A two-dimensional donor in a disc with a magnetic field and a flux line: Temple and Lehmann bounds

In effective atomic units, H = ½(−i∇ + A)² − 1/r acts in the 2D continuum region r < 3, with ψ = 0 at r = 3. The vector potential A_φ = 0.25r + 0.5/r describes a uniform field B = 0.5 and a line of 0.5 flux quanta at the centre. States go as e^(imφ). The wave function is regular at r = 0. Enclose E, the second level with m = 1. Levels are counted within that sector.

Bounds, including intermediate ones, are rounded outwards (lower ones down, upper ones up). Gaps and percentages come from the printed numbers.

If E < ρ ≤ E₃, the third level, then (H − E)(H − ρ) ≥ 0. That gives Temple's E ≥ ⟨H⟩ − variance/(ρ − ⟨H⟩) whenever ⟨H⟩ < ρ. Here ½(m/r + A_φ)² = 1.125/r² + 0.375 + 0.03125r², so the kinetic energy has angular momentum 3/2. The terms 0.375 + 0.03125r² are at least 0.375. Removing the wall at r = 3 lowers every level, to the Coulomb level n = 3/2 + 5/2 = 4, so E₃ ≥ −1²/(2·4²) + 0.375 ≥ 0.3437. A share 0.14 of the kinetic energy holds −1/r above its level n = 2, −0.125/0.14. The other 0.86 sees the empty cavity, whose third level exceeds 6.605, so E₃ ≥ 0.86·6.605 − 0.125/0.14 + 0.375 ≥ 5.162. The tangent 1/r ≤ (11/32)/r² + 8/11 turns the empty cavity's Bessel order 3/2 into 5/4. That function's third positive zero exceeds 10.54, so E₃ ≥ 10.54²/18 − 8/11 + 0.375 ≥ 5.819. Rounding down, take ρ = 5.8.

Put r = 3x and write the radial function as r^(3/2) f(x). On 0 < x < 1,
  Hf = [−16x f″ − 64f′ − (96 − 108x − 81x³)f]/(288x).
The measure is x⁴ dx, and f needs f(1) = 0. The first three basis functions are
  f₁ = 1 − x,  Hf₁ = −(1/9)/x + 17/24 − (3/8)x + (9/32)x² − (9/32)x³
  f₂ = x − x²,  Hf₂ = −(2/9)/x + 2/9 + (17/24)x − (3/8)x² + (9/32)x³ − (9/32)x⁴
  f₃ = x² − x³,  Hf₃ = −5/9 + (2/3)x + (17/24)x² − (3/8)x³ + (9/32)x⁴ − (9/32)x⁵
i, j | ⟨fᵢ, fⱼ⟩ | ⟨fᵢ, Hfⱼ⟩ | ⟨Hfᵢ, Hfⱼ⟩
1, 1 | 1/105 | 59/5760 | 221461/13685760
1, 2 | 1/168 | 1753/241920 | 868037/54743040
2, 2 | 1/252 | 7/1188 | 4103377/226437120
1, 3 | 1/252 | 223/41580 | 128627/8386560
2, 3 | 1/360 | 6353/1330560 | 6292969/332107776
3, 3 | 1/495 | 35699/8648640 | 8710277/415134720

The 2×2 secular equation 1520640ε² − 6759360ε + 5051941 = 0 has roots 0.95076 and 3.4944 (rounded up), so E ≤ 3.4944. Lehmann's vector, which maximizes the Temple bound, is near
  f = 6f₁ − f₂ = 6 − 7x + x²,
  Hf = −(4/9)/x + 145/36 − (71/24)x + (33/16)x² − (63/32)x³ + (9/32)x⁴,
with ⟨H⟩ = 191393/183216 ≈ 1.0446 and variance 0.3989. Subtracting 0.3989/4.755 ≈ 0.0839 gives E ≥ 0.9607.
The 3×3 secular equation ε³ − 11.71230ε² + 33.60955ε − 22.22174 ≈ 0 has roots 0.95041, 3.0202 and 7.7418 (rounded up), so E ≤ 3.0202. Lehmann's vector is near
  f = 20f₁ − 53f₂ + 30f₃ = 20 − 73x + 83x² − 30x³,
  Hf = (86/9)/x − 257/18 − (601/24)x + (187/4)x² − (1017/32)x³ + (747/32)x⁴ − (135/16)x⁵,
with ⟨H⟩ = 54889/18174 ≈ 3.020 and variance 0.3003. Subtracting 0.3003/2.78 ≈ 0.108 gives E ≥ 2.912.

More polynomials close the gap, which is given relative to Δ = E₃ − E ≈ 3.18:
functions | Ritz upper | Temple with Ritz's vector | Lehmann lower | gap/Δ | seconds
2 | 3.5 | 0.3 | 0.9 | 0.82 | 0.002
3 | 3.03 | 2.91 | 2.91 | 0.038 | 0.004
4 | 3.000 | 2.873 | 2.959 | 0.013 | 0.005
5 | 2.98907 | 2.98797 | 2.98835 | 2.3e-4 | 0.007
7 | 2.9889690 | 2.9889648 | 2.9889671 | 6.0e-7 | 0.01
9 | 2.9889688497 | 2.9889688333 | 2.9889688451 | 1.4e-9 | 0.02

The lower bound that each floor gives, with three functions (the last is min Hψ/ψ for a polynomial with two nodes):
floor | ρ | Lehmann
free atom | 0.3437 | no bound
shared kinetic energy | 5.162 | 2.880
inverse-square tangent | 5.819 | 2.913
local energy | 6.17 | 2.925
At ρ = 5.8, raising the lower bound from 2.91 to 2.9889688451 closes 66% of the 3-function gap.

Local-energy bounds on the same level as the outer wall moves:
outer wall's r | lower | upper
2.1 | 6.0541 | 6.0542
2.7 | 3.6609 | 3.6610
3 | 2.9889 | 2.9890
3.9 | 1.8846 | 1.8847